One electron in CH₃⁸⁺, with neighbouring nuclei 0.5 bohr apart

Nuclei of charges 6, 1, 1 and 1 are fixed with the last three 0.5 bohr from the first, along x, −x and y. In atomic units and in the continuum, an electron has h = −∇²/2 − Σ Zₖ/rₖ. Bound its lowest level E.

Final and intermediate bounds are rounded outwards (lower ones down, upper ones up), with their coefficients rounded in the safe direction and distances between nuclei down. Gaps come from the printed bounds.

1. The united atom. With kinetic shares 2/3, 1/9, 1/9, 1/9, h is an average of atoms of charge 9, so E ≥ −9²/2 = −40.5.

2. One function on each nucleus. With K = (κ² − ∇²)/2, each 1/rₖ is K/κ on e^(−κrₖ) and at most K/(2κ) on its K-orthogonal complement (Coulomb Sturmians). In K's inner product their normalized overlap is S = (1 + κd)e^(−κd) at distance d. So h's nth level is at least −κ²/2 if Σ Zₖ + λₙ ≤ 2κ, where λₙ is the nth largest eigenvalue of SₖₗZₗ.
At κ = 7.56, S is at most 0.1091 (d = 0.5), 0.0303 (d = 0.5√2) and 0.0045 (d = 1), and λ₁ is at most the largest row sum with the weights 1, 0.13, 0.13, 0.13:
nucleus 1: 6 + 0.39·0.1091 ≤ 6.043
nuclei 2 and 3: 1 + (6·0.1091 + 0.13·0.0303 + 0.13·0.0045)/0.13 ≤ 6.071
nucleus 4: 1 + (6·0.1091 + 0.26·0.0303)/0.13 ≤ 6.096
As 9 + 6.096 ≤ 2·7.56, E ≥ −7.56²/2 ≥ −28.58.

3. A ball around each nucleus. For any vector field F, −∇² ≥ div F − F². Take F outward, of size Z(1 − x²) with x = r/a, in disjoint balls of radius a, and zero outside. In a ball that leaves the potential −W, with W ≤ Z²(1 − x²)²/2 + 2Zx/a + Σ Zₖ/(dₖ − ax), summed over the other nuclei at distances dₖ. That sum is convex, so it lies below its chord. The resulting quartic is convex for x ≥ 0.6, and below that x² − x⁴/2 ≥ 0.82x². Outside the balls the attraction is harmonic, so it peaks on a surface, where it's below W. Hence E ≥ −max W.
Nucleus 1, a = 0.325: the chord runs from 3/0.5 = 6 to 3/0.175 ≤ 17.15, so
W ≤ 24 + 48.08x − 36x² + 18x⁴ ≤ max(24 + 0.6·48.08 − 0.36·29.52, 54.08) = 54.08.
Nuclei 2 and 3, a = 0.175: the chord runs from 6/0.5 + 1/0.7071 + 1 ≤ 14.42 to 6/0.325 + 1/0.5321 + 1/0.825 ≤ 21.56, so
W ≤ 14.92 + 18.57x − x² + x⁴/2 ≤ max(14.92 + 0.6·18.57 − 0.36·0.82, 32.99) = 32.99.
Nucleus 4, a = 0.175: the chord runs from 6/0.5 + 2/0.7071 ≤ 14.83 to 6/0.325 + 2/0.5321 ≤ 22.23, so
W ≤ 15.33 + 18.83x − x² + x⁴/2 ≤ max(15.33 + 0.6·18.83 − 0.36·0.82, 33.66) = 33.66.
So E ≥ −54.08.

4. A trial state. Put e^(−s) at nucleus 1, with s = 6r. Its kinetic energy is (1/2)·6², and its potential is 6·v(s), with v = 1/s − (1/s + 1)e^(−2s).
Charge 6 at the centre: v = 1.
Charge 3 at distance 0.5: s = 3 and v ≥ 0.33002.
So E ≤ (1/2)·6² − 6·(6 + 3·0.33002) ≤ −23.94.

Result: −28.58 ≤ E ≤ −23.94. Relative to the trial state's total binding, 23.94, the gaps are 69.2% (united atom), 19.4% (Sturmians) and 126% (balls). The nuclei repel by 18/0.5 + 2/(0.5√2) + 1 ≥ 39.82, so the total is at least 11.24, above the −18 of separated nuclei.

Second case. Nuclei of charges 6, 1, 1 and 1 are fixed with the last three 0.8 bohr from the first, along x, −x and y.

1. The united atom. As in the last case.

2. One function on each nucleus.
At κ = 7.51, S is at most 0.0173 (d = 0.8), 0.0020 (d = 0.8√2) and 0.0001 (d = 1.6), and λ₁ is at most the largest row sum with the weights 1, 0.021, 0.021, 0.021:
nucleus 1: 6 + 0.063·0.0173 ≤ 6.002
nuclei 2 and 3: 1 + (6·0.0173 + 0.021·0.0020 + 0.021·0.0001)/0.021 ≤ 5.945
nucleus 4: 1 + (6·0.0173 + 0.042·0.0020)/0.021 ≤ 5.947
As 9 + 6.002 ≤ 2·7.51, E ≥ −7.51²/2 ≥ −28.21.

3. A ball around each nucleus.
Nucleus 1, a = 0.52: the chord runs from 3/0.8 = 3.75 to 3/0.28 ≤ 10.72, so
W ≤ 21.75 + 30.05x − 36x² + 18x⁴ ≤ max(21.75 + 30.05²/(4·29.52), 33.8) = 33.8.
Nuclei 2 and 3, a = 0.28: the chord runs from 6/0.8 + 1/1.131 + 1/1.6 ≤ 9.010 to 6/0.52 + 1/0.851 + 1/1.32 ≤ 13.48, so
W ≤ 9.51 + 11.62x − x² + x⁴/2 ≤ max(9.51 + 0.6·11.62 − 0.36·0.82, 20.63) = 20.63.
Nucleus 4, a = 0.28: the chord runs from 6/0.8 + 2/1.131 ≤ 9.269 to 6/0.52 + 2/0.851 ≤ 13.89, so
W ≤ 9.769 + 11.77x − x² + x⁴/2 ≤ max(9.769 + 0.6·11.77 − 0.36·0.82, 21.039) ≤ 21.04.
So E ≥ −33.8.

4. A trial state. Put e^(−s) at nucleus 1, with s = 6r. Its kinetic energy is (1/2)·6², and its potential is 6·v(s), with v = 1/s − (1/s + 1)e^(−2s).
Charge 6 at the centre: v = 1.
Charge 3 at distance 0.8: s = 4.8 and v ≥ 0.20825.
So E ≤ (1/2)·6² − 6·(6 + 3·0.20825) ≤ −21.74.

Result: −28.21 ≤ E ≤ −21.74. Relative to the trial state's total binding, 21.74, the gaps are 86.3% (united atom), 29.8% (Sturmians) and 55.5% (balls). The nuclei repel by 18/0.8 + 2/(0.8√2) + 1/1.6 ≥ 24.89, so the total is at least −3.32, above the −18 of separated nuclei.

Third case. Nuclei of charges 6, 1, 1 and 1 are fixed with the last three 1.2 bohr from the first, along x, −x and y.

1. The united atom. As in the last case.

2. A ball around each nucleus.
Nucleus 1, a = 0.78: the chord runs from 3/1.2 = 2.5 to 3/0.42 ≤ 7.143, so
W ≤ 20.5 + 20.03x − 36x² + 18x⁴ ≤ max(20.5 + 20.03²/(4·29.52), 22.53) ≤ 23.90.
Nuclei 2 and 3, a = 0.42: the chord runs from 6/1.2 + 1/1.697 + 1/2.4 ≤ 6.006 to 6/0.78 + 1/1.277 + 1/1.98 ≤ 8.981, so
W ≤ 6.506 + 7.737x − x² + x⁴/2 ≤ max(6.506 + 0.6·7.737 − 0.36·0.82, 13.743) ≤ 13.75.
Nucleus 4, a = 0.42: the chord runs from 6/1.2 + 2/1.697 ≤ 6.179 to 6/0.78 + 2/1.277 ≤ 9.259, so
W ≤ 6.679 + 7.842x − x² + x⁴/2 ≤ max(6.679 + 0.6·7.842 − 0.36·0.82, 14.021) ≤ 14.03.
So E ≥ −23.9.

3. A trial state. Put e^(−s) at nucleus 1, with s = 6r. Its kinetic energy is (1/2)·6², and its potential is 6·v(s), with v = 1/s − (1/s + 1)e^(−2s).
Charge 6 at the centre: v = 1.
Charge 3 at distance 1.2: s = 7.2 and v ≥ 0.13888.
So E ≤ (1/2)·6² − 6·(6 + 3·0.13888) ≤ −20.49.

Result: −23.9 ≤ E ≤ −20.49. Relative to the trial state's total binding, 20.49, the gaps are 97.7% (united atom) and 16.6% (balls). The nuclei repel by 18/1.2 + 2/(1.2√2) + 1/2.4 ≥ 16.59, so the total is at least −7.31, above the −18 of separated nuclei.